The ⁶G terms of h¹⁷ with a reversed quadrupole force: a test of Hund's second rule by pair counting

17 electrons occupy the 22 states of one l = 5 shell, without spin–orbit coupling. With n_λ the number of pairs of orbital angular momentum λ,
H = 100 n₀ − 84 n₁ − 49 n₂ − 72 n₃ − 14 n₄ − 6 n₅ + 49 n₆ + 41 n₇ + 59 n₈ − 18 n₉ − 39 n₁₀,
scaled and rounded from Coulomb repulsion on a sphere's surface, with the monopole part dropped and the quadrupole part reversed. Bound E, the lowest of the two ⁶G terms, and compare it with the term that Hund's rules pick.

Bounds are rounded outwards (lower ones down, upper ones up), the certificate's collected terms down, and the distance to Hund's term down. Gaps and percentages come from the printed numbers.

Hund's term ⁶U occurs once and contains the determinant with m = 5, …, −5 up and m = 5, 4, 3, 2, 1, 0 down. That has n₀ = 6/11, n₁ = 54/11, n₂ = 30/11, n₃ ≈ 11.86, n₄ = 54/11, n₅ = 58/3, n₆ = 78/11, n₇ ≈ 27.43, n₈ = 102/11, n₉ ≈ 36.46 and n₁₀ = 126/11, so, from the unrounded numbers, E(⁶U) ≈ −614.02.

Minimizing ⟨H⟩ over mean n_λ ≥ 0, under conditions that every state obeys, bounds E from below. Of the 136 pairs, spin 5/2 makes Y = n₁ + n₃ + n₅ + n₇ + n₉ = S(S + 1)/2 + 3·17·15/8 = 100 triplets. L = 4 fixes X = 2 n₁ + 6 n₂ + 12 n₃ + 20 n₄ + 30 n₅ + 42 n₆ + 56 n₇ + 72 n₈ + 90 n₉ + 110 n₁₀ at 20 + 17·15·30 = 7670. So E ≥ −7171.5, at n₁ ≈ 60.11, n₉ ≈ 39.89 and n₁₀ = 36. The squares of the charge and spin multipoles of rank k ≤ 10 can't be negative: G_k = 17 + 2 Σ R_k n_λ ≥ 0 and G′_k = 51 + 2 (Σ_(λ odd) − 3 Σ_(λ even)) R_k n_λ ≥ 0, with the 6j symbol R_k = 11(−1)^λ{5 5 λ; 5 5 k}. The five holes form pairs too. In a channel of w = 2λ + 1 (singlet) or 3(2λ + 1) (triplet) states, reordering the operators counts h_λ = n_λ + w(1 − 2·17/22) ≥ 0 of them, so n₀ ≥ 6/11, n₁ ≥ 54/11, n₂ ≥ 30/11, n₃ ≥ 126/11, n₄ ≥ 54/11, n₅ ≥ 18, n₆ ≥ 78/11, n₇ ≥ 270/11, n₈ ≥ 102/11, n₉ ≥ 342/11 and n₁₀ ≥ 126/11. With v particles unpaired (the seniority), the quasi-spin Casimir gives n₀ = (17 − v)(7 − v)/44. Only v = 5 occurs here, so n₀ = 6/11.

Each step imposes the violated condition that raises the bound most. Only the closest runners-up are named, and bounds come from the unrounded minima.
1. Imposing n₇ ≥ 270/11 gives E ≥ −5097.5, at n₁ ≈ 50.63, n₇ = 270/11, n₉ ≈ 24.82 and n₁₀ = 36. In its place, G′₃ (which was −153) would give −5891.2, n₈ ≥ 102/11 would give −5998.5 and G₁₀ (which was −83) would give −6020.9.
2. Imposing n₈ ≥ 102/11 gives E ≥ −3924.5, at n₁ ≈ 46.63, n₇ = 270/11, n₈ = 102/11, n₉ ≈ 28.83 and n₁₀ = 294/11. In its place, n₅ ≥ 18 would give −4071.5, G′₁ (which was −205) would give −4090.5 and n₆ ≥ 78/11 would give −4111.8.
3. Imposing n₅ ≥ 18 gives E ≥ −2898.5, at n₁ ≈ 34.35, n₅ = 18, n₇ = 270/11, n₈ = 102/11, n₉ ≈ 23.10 and n₁₀ = 294/11. In its place, n₆ ≥ 78/11 would give −2938.8.
4. Imposing n₆ ≥ 78/11 gives E ≥ −1912.8, at n₁ ≈ 28.87, n₅ = 18, n₆ = 78/11, n₇ = 270/11, n₈ = 102/11, n₉ ≈ 28.58 and n₁₀ = 216/11. In its place, G′₁ (which was −158) would give −2121.9.
5. G′₁ = 51 + (90 n₀ − 29 n₁ + 81 n₂ − 24 n₃ + 60 n₄ − 15 n₅ + 27 n₆ − 2 n₇ − 18 n₈ + 15 n₉ − 75 n₁₀)/15 is −94.1 there. Imposing G′₁ ≥ 0 gives E ≥ −1451.6, at n₁ ≈ 20.86, n₂ ≈ 6.78, n₅ = 18, n₆ = 78/11, n₇ = 270/11, n₈ = 102/11, n₉ ≈ 36.60 and n₁₀ ≈ 12.85. In its place, n₄ ≥ 54/11 would give −1458.7.
6. Imposing n₄ ≥ 54/11 gives E ≥ −1286.4, at n₁ ≈ 20.86, n₂ ≈ 2.53, n₄ = 54/11, n₅ = 18, n₆ = 78/11, n₇ = 270/11, n₈ = 102/11, n₉ ≈ 36.60 and n₁₀ = 317/26. In its place, G′₇ (which was −17) would give −1341.4.
7. G₁₀ = 17 + (352716 n₀ − 293930 n₁ + 203490 n₂ − 116280 n₃ + 54264 n₄ − 20349 n₅ + 5985 n₆ − 1330 n₇ + 210 n₈ − 21 n₉ + n₁₀)/176358 is −15 there. Imposing G₁₀ ≥ 0 gives E ≥ −1202.0, at n₁ ≈ 4.233, n₂ ≈ 2.535, n₃ ≈ 18.756, n₄ = 54/11, n₅ = 18, n₆ = 78/11, n₇ = 270/11, n₈ = 102/11, n₉ ≈ 34.466 and n₁₀ = 317/26. In its place, n₀ ≥ 6/11 would give −1204.8.
8. Imposing n₀ ≥ 6/11 gives E ≥ −1122.7, at n₀ = 6/11, n₁ ≈ 4.69, n₂ ≈ 1.96, n₃ ≈ 18.24, n₄ = 54/11, n₅ = 18, n₆ = 78/11, n₇ = 270/11, n₈ = 102/11, n₉ ≈ 34.52 and n₁₀ ≈ 12.22. In its place, G₄ (which was −4.2) would give −1143.6.
9. Imposing n₂ ≥ 30/11 gives E ≥ −1083.6, at n₀ = 6/11, n₁ ≈ 6.388, n₂ = 30/11, n₃ ≈ 15.299, n₄ = 54/11, n₅ = 18, n₆ = 78/11, n₇ = 270/11, n₈ = 102/11, n₉ ≈ 35.768 and n₁₀ = 126/11. In its place, G₄ (which was −2.5) would give −1088.9.
10. G₃ = 17 − (2730 n₀ + 2184 n₁ + 1232 n₂ + 129 n₃ − 805 n₄ − 1260 n₅ − 1036 n₆ − 168 n₇ + 924 n₈ + 1260 n₉ − 900 n₁₀)/1365 is −2.05 there. Imposing G₃ ≥ 0 gives E ≥ −1077.2, at n₀ = 6/11, n₁ ≈ 5.118, n₂ = 30/11, n₃ ≈ 16.731, n₄ = 54/11, n₅ = 18, n₆ = 78/11, n₇ = 270/11, n₈ = 102/11, n₉ ≈ 35.605 and n₁₀ = 126/11.
11. G₄ = 17 + (234 n₀ + 156 n₁ + 36 n₂ − 69 n₃ − 107 n₄ − 60 n₅ + 36 n₆ + 96 n₇ + 36 n₈ − 108 n₉ + 36 n₁₀)/117 is −2.00 there. Imposing G₄ ≥ 0 gives E ≥ −1013.6, at n₀ = 6/11, n₁ ≈ 6.08, n₂ = 30/11, n₃ ≈ 14.67, n₄ = 54/11, n₅ ≈ 19.28, n₆ = 78/11, n₇ = 270/11, n₈ = 102/11, n₉ ≈ 35.43 and n₁₀ = 126/11. In its place, G₆ (which was −0.013) would give −1076.9.
Now all 31 hold. For a certificate, subtract the conditions with rounded multipliers, collect terms, and give all 136 pairs the lowest coefficient:
H ≥ H − 4.1541 h₇ − 199.49 h₈ − 169.38 h₆ − 179.67 h₄ − 330.34 h₀ − 183.45 h₂ − 40.244 G₃ − 31.795 G₄ − 148.93 (Y − 100) − 1.2557 (X − 7670)
≥ 28014.9148 − 213.4420 n₀ − 213.4444 n₁ − 213.4445 n₂ − 213.4443 n₃ − 213.4402 n₄ − 213.4442 n₅ − 213.4467 n₆ − 213.4447 n₇ − 213.4414 n₈ − 213.4455 n₉ − 213.4446 n₁₀
≥ 28014.9148 − 136·213.4467 ≥ −1013.9. The unrounded certificate, which isn't printed, proves the stronger −1013.6.

The best ⁶G vector in 25 determinants, with n_λ ≈ 0.55, 5.83, 2.73, 13.69, 4.91, 20.06, 7.09, 26.03, 9.27, 34.38, 11.45, gives E ≤ −847.7. Its excess of 166.2 over −1013.9 comes from the certificate's terms (multiplier times value in the unrounded state), led by 40.244·2.36 for G₃ (57%), 31.795·2.03 for G₄ (39%) and 4.1541·1.48 for h₇ (4%). The linear program (8 ms) leaves a gap of 71% of 233.6, that vector's distance to ⁶U. For O cubic in the fermion operators, O†O + OO† ≥ 0 has no three-body part. These T1 and T2 conditions (0.2 s) raise the bound to −922.8 (gap 32%).
So −308.8 ≤ E − E(⁶U) ≤ −233.6, with the lower bound from the run with T1 and T2, whose own certificate isn't printed. The trial state proves that ⁶U isn't the ground term.

Lower and upper bounds on the lowest term of each of these types, measured from ⁶U:
term | how many | linear program | + T1, T2 | at most
⁶P | 2 | −422.2 | −325.0 | −237.0
⁶D | 1 | −417.2 | −321.5 | −112.3
⁶F | 4 | −409.6 | −316.2 | −249.2
⁶G | 2 | −399.6 | −308.8 | −233.6
⁶H | 4 | −387.0 | −297.9 | −239.0
⁶I | 3 | −372.0 | −283.1 | −204.2
⁶K | 4 | −354.4 | −265.8 | −208.5
⁶L | 2 | −334.3 | −246.1 | −148.0
⁶M | 3 | −311.7 | −223.9 | −182.8